The one-dimensional soft-Coulomb model of [H–He–H–H]³⁺

Two electrons on a continuous line repel by w(r) = 1/√(r² + 1), in atomic units. Fixed nuclei of charges 1, 2, 1 and 1 at x = −4, 0, 2.5 and 4 attract each with v(x) = −1/√((x + 4)² + 1) − 2/√(x² + 1) − 1/√((x − 2.5)² + 1) − 1/√((x − 4)² + 1). E is the lowest singlet, and E′ the second singlet. Nuclear repulsion is not included.

Bounds, including those on v, orbital energies and Onsager's cost, are rounded outwards (lower ones down, upper ones up). Gaps and the percentage recovered come from the printed numbers.

Cutting the line at ±10 with Neumann conditions can only lower E, and v ≥ −0.567 outside. With one or two electrons out there, their repulsion dropped and the rest bounded as below, the energy is at least −2.439 − 0.567 = −3.006 or −2 × 0.567 = −1.134. So a lower bound for |x| < 10 holds on the whole line, up to −3.006.

At the nuclei, v(−4) = −1 − 2/√17 − 1/√43.25 − 1/√65 = −1.761, v(0) = −1/√17 − 2 − 1/√7.25 − 1/√17 = −2.856, v(2.5) = −1/√43.25 − 2/√7.25 − 1 − 1/√3.25 = −2.450 and v(4) = −1/√65 − 2/√17 − 1/√3.25 − 1 = −2.164. Inside the cuts, orbitals 1 to 5 have energies of at least −2.439, −2.079, −1.660, −1.459, −1.190. Dropping w gives E ≥ −2 × 2.439 = −4.878.

Onsager: w is positive definite, so the two electrons with countercharges 0.1, 1, 0.6 and 0.2 at −4, 0, 2.5 and 4 have energy ≥ 0, self-terms included. In place of their repulsion, v becomes −0.9/√((x + 4)² + 1) − 1/√(x² + 1) − 0.4/√((x − 2.5)² + 1) − 0.8/√((x − 4)² + 1), at a cost of ½(2 + 0.1² + 1² + 0.6² + 0.2²)w(0) + 0.12w(1.5) + 0.6w(2.5) + 0.3w(4) + 0.06w(6.5) + 0.02w(8) ≤ 2.079. The new levels inside the cuts give E ≥ −2 × 1.318 − 2.079 = −4.715, recovering 27% of w's effect (about 0.602).

A preliminary trial state gives E ≤ −4.27. Bazley's inequality w ≥ P[P(w + c)⁻¹P]⁻¹P − c holds for any projection P and shift c > 0. If P keeps the orbital products with energy under the cutoff −4.27 + c, all others stay at or above −4.27, and a finite matrix gives the bound. For the orbitals (1,1) alone, ⟨w⟩ ≈ 0.685 would become 1/1.417 − 0.1 ≈ 0.606 at c = 0.1. The cutoff −4.17 keeps (1,1) and (1,2), where 1/(w + 0.1) ≈ [[1.417, −0.213], [−0.213, 1.625]]. From unrounded entries and orbital energies, H becomes [[−4.2565, 0.0945], [0.0945, −3.9885]], which gives −4.287. The best trial state's main configurations in the first eight orbitals have these uncertified weights.
orbitals | energy | in that matrix's lowest state | in the best trial state
(1,1) | −2 × 2.439 = −4.878 | 0.9086 | 0.8200
(1,2) | −2.439 − 2.079 = −4.518 | 0.0914 | 0.0934
(2,2) | −2 × 2.079 = −4.158 | left out | 0.0476
(1,3) | −2.439 − 1.660 = −4.099 | left out | 0.0352
(2,3) | −2.079 − 1.660 = −3.739 | left out | 0.0012
(1,5) | −2.439 − 1.190 = −3.629 | left out | 0.0007
(2,4) | −2.079 − 1.459 = −3.538 | left out | 0.0006
all others | – | under 0.0005 | 0.0013

Rayleigh–Ritz with walls at ±10 gives upper bounds, and gaps are relative to w's effect, 0.602.
c | cutoff | Neumann states | lower | upper | gap | time
0.1 | −4.17 | 2 | −4.287 | −4.214 | 12% | 20 ms
0.7 | −3.57 | 7 | −4.2768 | −4.2732 | 0.60% | 20 ms
1.5 | −2.77 | 20 | −4.27586 | −4.27506 | 0.13% | 20 ms
3 | −1.27 | 61 | −4.27563 | −4.27547 | 0.027% | 30 ms
10 | 5.73 | 298 | −4.2755805 | −4.2755773 | 0.00053% | 90 ms
So −4.2755805 ≤ E ≤ −4.2755773. The trial state has ⟨w⟩ ≈ 0.500 and largest natural occupations 1.861, 0.135, 0.004, under 0.001, with 0.02, 1.14, 0.65 and 0.19 electrons nearest to x = −4, 0, 2.5 and 4.

The same method encloses the other state.
state | bound without w (inside the cuts) | main orbitals and weight | lower | upper | minus E
second singlet | −4.518 | (1,2), 74% | −3.9548221 | −3.9548158 | [0.3207552, 0.3207647]

Moving the four nuclei gives:
spacings | nuclear repulsion | that plus E | E′ − E
3, 1.5, 0.5 | 3.9438 | [−1.34763, −1.34761] | [0.61936, 0.61938]
3.5, 2, 1 | 3.1144 | [−1.60146, −1.60145] | [0.46066, 0.46068]
4, 2.5, 1.5 | 2.54371597 | [−1.7318646, −1.7318613] | [0.3207552, 0.3207647]
4.5, 3, 2 | 2.1426 | [−1.80224, −1.80223] | [0.21679, 0.21681]
5.5, 4, 3 | 1.6263 | [−1.86684, −1.86683] | [0.10382, 0.10385]
The total falls at each step outwards.